Rotating before bounding: the Majorana–Hubbard model on a graph of six sites and six bonds

The γᵢ are Hermitian, with γᵢγⱼ + γⱼγᵢ = 2δᵢⱼ, and act on 8 states, of both fermion parities. A string is a Hermitian product such as iγ₁γ₂, and squares to 1. Enclose the lowest eigenvalue E₀ of
  (a) H = 2iγ₁γ₂ + iγ₂γ₃ + iγ₃γ₄ + iγ₃γ₅ + iγ₃γ₆ + iγ₅γ₆ + 3γ₃γ₄γ₅γ₆
  (b) H = 3iγ₁γ₂ + iγ₂γ₃ + 3iγ₃γ₄ + 3iγ₃γ₅ + 3iγ₃γ₆ + 3iγ₅γ₆ + 3γ₁γ₂γ₃γ₄

Bounds, including intermediate ones, are rounded outwards (lower ones down, upper ones up). Percentages come from the rounded numbers as printed.

(a) A sum Σ aP of mutually anticommuting strings squares to Σ a², so it is at least −√(Σ a²). Splitting the terms into such groups,
  iγ₂γ₃ + 3γ₃γ₄γ₅γ₆ ≥ −√(1 + 9) = −√10
  iγ₃γ₅ + iγ₃γ₆ + iγ₅γ₆ ≥ −√(1 + 1 + 1) = −√3
  2iγ₁γ₂ + iγ₃γ₄ ≥ −3 (term by term)
and E₀ ≥ −3 − √3 − √10 ≥ −7.8944.

A unitary U = exp(iθG/2) keeps the spectrum but changes this bound, so G and θ can be chosen to improve it. A string P that anticommutes with G becomes U†PU = cP + i·sPG, where c = cos θ and s = sin θ. G = iγ₄γ₅ with c = 0.6, s = 0.8 sends
  iγ₃γ₄ → (3i/5)γ₃γ₄ − (4i/5)γ₃γ₅, iγ₃γ₅ → (3i/5)γ₃γ₅ + (4i/5)γ₃γ₄, iγ₅γ₆ → (3i/5)γ₅γ₆ + (4i/5)γ₄γ₆
and gives H′ = 2iγ₁γ₂ + iγ₂γ₃ + (7i/5)γ₃γ₄ − (i/5)γ₃γ₅ + iγ₃γ₆ + (3i/5)γ₅γ₆ + (4i/5)γ₄γ₆ + 3γ₃γ₄γ₅γ₆.

Grouping again,
  2iγ₁γ₂ ≥ −2
  iγ₂γ₃ + 3γ₃γ₄γ₅γ₆ ≥ −3.163
  (7i/5)γ₃γ₄ + iγ₃γ₆ + (4i/5)γ₄γ₆ ≥ −1.898
  −(i/5)γ₃γ₅ + (3i/5)γ₅γ₆ ≥ −0.633
so E₀ ≥ −7.694.

For an upper bound, use the original H and start from the state with iγ₁γ₂ = iγ₄γ₅ = iγ₃γ₆ = −1. Apply U in turn for
  G = iγ₃γ₅, c₁ = 3/5, s₁ = 4/5
  G = iγ₅γ₆, c₂ = 21/29, s₂ = −20/29
Only products of the fixed strings have nonzero means in the starting state, so ⟨iγ₁γ₂⟩ = ⟨γ₃γ₄γ₅γ₆⟩ = −1, ⟨iγ₂γ₃⟩ = 0, ⟨iγ₃γ₄⟩ = ⟨iγ₅γ₆⟩ = −s₁ = −4/5, ⟨iγ₃γ₅⟩ = c₁s₂ = −12/29, ⟨iγ₃γ₆⟩ = −c₁c₂ = −63/145. This gives ⟨H⟩ = 2·(−1) − 4/5 − 12/29 − 63/145 − 4/5 + 3·(−1) = −216/29 ≤ −7.4482.

Hence −7.694 ≤ E₀ ≤ −7.4482, a gap of 3.3% of the trial energy's depth below the spectrum's mean (at 0). Numerically (uncertified) E₀ ≈ −7.5251, so the lower bound has 69% of the slack.

(b) Grouping the terms,
  iγ₂γ₃ + 3iγ₃γ₄ + 3iγ₃γ₅ + 3iγ₃γ₆ ≥ −√(1 + 9 + 9 + 9) = −2√7
  3iγ₁γ₂ + 3γ₁γ₂γ₃γ₄ + 3iγ₅γ₆ ≥ −9 (term by term)
and E₀ ≥ −9 − 2√7 ≥ −14.2916.

G = iγ₃γ₅ with c = 0.6, s = −0.8 sends
  iγ₂γ₃ → (3i/5)γ₂γ₃ + (4i/5)γ₂γ₅, 3iγ₃γ₄ → (9i/5)γ₃γ₄ − (12i/5)γ₄γ₅, 3iγ₃γ₆ → (9i/5)γ₃γ₆ + (12i/5)γ₅γ₆, 3iγ₅γ₆ → (9i/5)γ₅γ₆ − (12i/5)γ₃γ₆, 3γ₁γ₂γ₃γ₄ → 1.8γ₁γ₂γ₃γ₄ − 2.4γ₁γ₂γ₄γ₅
and gives H′ = 3iγ₁γ₂ + (3i/5)γ₂γ₃ + (4i/5)γ₂γ₅ + (9i/5)γ₃γ₄ − (12i/5)γ₄γ₅ + 3iγ₃γ₅ − (3i/5)γ₃γ₆ + (21i/5)γ₅γ₆ + 1.8γ₁γ₂γ₃γ₄ − 2.4γ₁γ₂γ₄γ₅.
G = γ₁γ₂γ₄γ₅ with c = 0.96, s = −0.28 sends
  (3i/5)γ₂γ₃ → (72i/125)γ₂γ₃ − 0.168γ₁γ₃γ₄γ₅, (9i/5)γ₃γ₄ → (216i/125)γ₃γ₄ + 0.504γ₁γ₂γ₃γ₅, 3iγ₃γ₅ → (72i/25)γ₃γ₅ − 0.84γ₁γ₂γ₃γ₄, (21i/5)γ₅γ₆ → (504i/125)γ₅γ₆ − 1.176γ₁γ₂γ₄γ₆, 1.8γ₁γ₂γ₃γ₄ → 1.728γ₁γ₂γ₃γ₄ + (63i/125)γ₃γ₅
and gives H″ = 3iγ₁γ₂ + (72i/125)γ₂γ₃ − 0.168γ₁γ₃γ₄γ₅ + (4i/5)γ₂γ₅ + (216i/125)γ₃γ₄ + 0.504γ₁γ₂γ₃γ₅ − (12i/5)γ₄γ₅ + (423i/125)γ₃γ₅ + 0.888γ₁γ₂γ₃γ₄ − (3i/5)γ₃γ₆ + (504i/125)γ₅γ₆ − 1.176γ₁γ₂γ₄γ₆ − 2.4γ₁γ₂γ₄γ₅.

Grouping again,
  3iγ₁γ₂ − 0.168γ₁γ₃γ₄γ₅ ≥ −3.005
  (72i/125)γ₂γ₃ + (216i/125)γ₃γ₄ − 2.4γ₁γ₂γ₄γ₅ − 1.176γ₁γ₂γ₄γ₆ ≥ −3.235
  0.888γ₁γ₂γ₃γ₄ + 0.504γ₁γ₂γ₃γ₅ − (3i/5)γ₃γ₆ ≥ −1.185
  (4i/5)γ₂γ₅ + (423i/125)γ₃γ₅ − (12i/5)γ₄γ₅ + (504i/125)γ₅γ₆ ≥ −5.841
so E₀ ≥ −13.266.

For an upper bound, use the original H and start from the state with iγ₁γ₂ = iγ₃γ₄ = iγ₅γ₆ = −1. Apply U in turn for
  G = iγ₄γ₅, c₁ = 24/25, s₁ = 7/25
  G = iγ₄γ₆, c₂ = 24/25, s₂ = 7/25
Then ⟨iγ₁γ₂⟩ = −1, ⟨iγ₂γ₃⟩ = 0, ⟨iγ₃γ₄⟩ = ⟨iγ₅γ₆⟩ = ⟨γ₁γ₂γ₃γ₄⟩ = −c₁c₂ = −576/625, ⟨iγ₃γ₅⟩ = −s₁ = −7/25, ⟨iγ₃γ₆⟩ = −c₁s₂ = −168/625. This gives ⟨H⟩ = 3·(−1) + 3·(−576/625) + 3·(−7/25) + 3·(−168/625) + 3·(−576/625) + 3·(−576/625) = −12.9408.

Hence −13.266 ≤ E₀ ≤ −12.9408, a gap of 2.5% of the trial energy's depth below the spectrum's mean (at 0). Numerically E₀ ≈ −13.0236, so the lower bound has 75% of the slack.